Casimir inequalities for the spin-½ Heisenberg bond-alternating chain

Each cell n ∈ ℤ has spins aₙ and bₙ of length ½ (ħ = 1), and

H = Σₙ [aₙ·bₙ − bₙ·aₙ₊₁].

Bound the ground-state energy per cell, e, in exact rationals by adding angular momenta.

Bounds and percentage ranges are rounded outwards (lower ends down, upper ends up). The gap and percentages come from the printed bounds.

Averaged over n, let x = ⟨aₙ·bₙ⟩ and y = ⟨bₙ·aₙ₊₁⟩, so that e = x − y. A block here is two groups of spins, with one coupling inside each and one between them. The pairs in a group of total length A add up to [A(A + 1) − Σs(s + 1)]/2, and groups of lengths A ≥ B have a scalar product in [−B(A + 1), AB]. A block's lowest level is a linear inequality on the means, and a linear program combines these.

Single bonds give x ≥ −3/4 and y ≤ 1/4, so e ≥ −3/4 − 1/4 = −1. Such blocks of three, four, five or six gain nothing in x and y alone.

All two-group blocks of up to six among seven consecutive spins (ordered a₁, b₁, a₂, …), with 9 unknowns, stay at −1.

From above, take products of blocks in which two groups at full length are coupled to their least total spin. The projection theorem gives the moments, and a bond between blocks has their product. Periods of 1, 2, 3 and 4 cells were searched.
- Single spins, repeated every two cells: point a₁, b₂ up and b₁, a₂ down. Then x = −1/4 and y = 1/4, so e ≤ −1/2 = −0.5.
- Pairs, repeated every cell: couple a₁ with b₁ to a singlet, so that ⟨a₁·b₁⟩ = −3/4. Then x = −3/4 and y = 0, so e ≤ −3/4 = −0.75.
- Up to five spins: nothing lower was found.

Numerically, weighted clusters of 13 spins certify e ≥ −0.82462 (0.9 s for the best cluster tried), and a matrix-product state of bond dimension 32 certifies e ≤ −0.82451 (0.4 s). The gap between the rational bounds −1 and −3/4 is 0.250, about 30% of |e| ≈ 0.82451. By the numerical bounds, the rational lower bound's own error is 70 to 71% of that gap.

The matrix-product state has x = −0.692 and y = 0.133 (uncertified). Its excess over −1 is the sum of each inequality's slack times its multiplier:

inequality | slack | multiplier | product
x ≥ −3/4 | 0.058 | 1 | 0.058
y ≤ 1/4 | 0.117 | 1 | 0.117

These products, from the rounded means, add up to 0.175.